Three proposed lower bounds for three attracting masses, 5, 7 and 9

In the 3D continuum (ħ = 1), three particles with masses 5, 7 and 9 have
H = p₁²/10 + p₂²/14 + p₃²/18 − 1/r₁₂ − 3/r₁₃ − 5/r₂₃.
E is the bottom of the spectrum at zero total momentum.
Test these claims.
(a) E is concave in the inverse masses and couplings, so they may be replaced by their means, 143/945 and 3. Hall and Post's bound then gives E ≥ −(9/8)·3²/(143/945).
(b) The local energy of exp(−35r₁₂/24 − 135r₁₃/28 − 315r₂₃/32) is at least its value for a large triangle, where the 1/r terms vanish and no cosine exceeds 1: E ≥ (−35/24 − 405/28 − 1575/32 − 45/8 − 525/64 − 675/32)/4.
(c) The local energy of exp(−35r₁₂/12 − 135r₁₃/14 − 315r₂₃/16) is −43775/672 − (45/8)·cos θ₁ − (525/64)·cos θ₂ − (675/32)·cos θ₃, with θᵢ the angle at i. A triangle's cosines sum to at most 3/2, at 60°, so E ≥ −43775/672 − (45/8 + 525/64 + 675/32)/2.

Final and intermediate bounds are rounded outwards (lower ones down, upper ones up) unless marked otherwise, with their coefficients rounded in the safe direction. The gap comes from the printed bounds.

1. A trial state. Any state's mean energy bounds E from above. Put r₁₂ = x + y, r₁₃ = x + z, r₂₃ = y + z, with volume r₁₂r₁₃r₂₃ dx dy dz. For the weight exp(−αx − βy − γz), let Π = αβγ. In units of 1/Π³, the overlap (the integral of 1) is 2(α + β + γ)(αβ + αγ + βγ) − 4Π, and the integral of 1/r₁₂ is 2α²β² + (α + β + γ)Π. By parts, ψ = e^(−F) has ⟨p²⟩ = ⟨∇²F⟩/2. Take ψ = exp(−r₁₂/2 − r₁₃ − 2r₂₃).
ψ² has (α, β, γ) = (3, 5, 6), Π = 90 and overlap 2·14·63 − 4·90 = 1404. 1/r₁₂ gives 2·15² + 1260 = 1710, 1/r₁₃ gives 2·18² + 1260 = 1908 and 1/r₂₃ gives 2·30² + 1260 = 3060.
Then p₁² gives (1/2)·1710 + 1908 = 2763, p₂² gives (1/2)·1710 + 2·3060 = 6975 and p₃² gives 1908 + 2·3060 = 8028. The kinetic energy is 0.1·2763 + (1/14)·6975 + (1/18)·8028 = 42718/35 and the net attraction is 1710 + 3·1908 + 5·3060 = 22734.
Multiplying the exponents by λ gives ⟨H⟩ ≤ 0.86932λ² − 16.192λ. At λ ≈ 9.313, E ≤ −16.192²/(4·0.86932) ≤ −75.39.

2. A bound that holds. Each of these momenta is conjugate to its pair's separation, and is squared using p₁ + p₂ + p₃ = 0:
k₁₂ = 0.8p₁ − p₂/5, k₁₂² = 0.8p₁² + p₂²/5 − 0.16p₃²
k₁₃ = 5p₁/6 − p₃/6, k₁₃² = 5p₁²/6 − 5p₂²/36 + p₃²/6
k₂₃ = 0.65p₂ − 0.35p₃, k₂₃² = −0.2275p₁² + 0.65p₂² + 0.35p₃²
The kinetic energy is at least 0.0399k₁₂² + 0.115k₁₃² + 0.122k₂₃², term by term:
p₁²: 0.8·0.0399 + (5/6)·0.115 − 0.2275·0.122 ≤ 0.1
p₂²: 0.2·0.0399 − (5/36)·0.115 + 0.65·0.122 ≤ 1/14
p₃²: −0.16·0.0399 + (1/6)·0.115 + 0.35·0.122 ≤ 1/18
As ak² − g/r ≥ −g²/(4a), E ≥ −(1/0.0399 + 9/0.115 + 25/0.122)/4 ≥ −77.07.

3. The claims.
(a) comes to −66.91 (rounded down), and is false: the trial state lies at least 8.48 below it. Concavity runs the other way: the symmetric system is the mean of the six relabellings of this one, so its energy is at least E.
(b) comes to −25.02 (rounded down), and is false: the trial state lies at least 50.37 below it. Those exponents are half the cusp values, so −1/(2r₁₂) − 3/(2r₁₃) − 5/(2r₂₃) is left over and the local energy has no lower bound.
(c) comes to −82.60 (rounded up). That's true, as E ≥ −77.07, but the argument fails. With unequal weights the equilateral triangle isn't the worst: the cosine terms reach 675/32 + 525/64 − 45/8 ≈ 23.67, not 17.46.

Result: −77.07 ≤ E ≤ −75.39. The gap is 2.2% of the trial state's total binding, 75.39.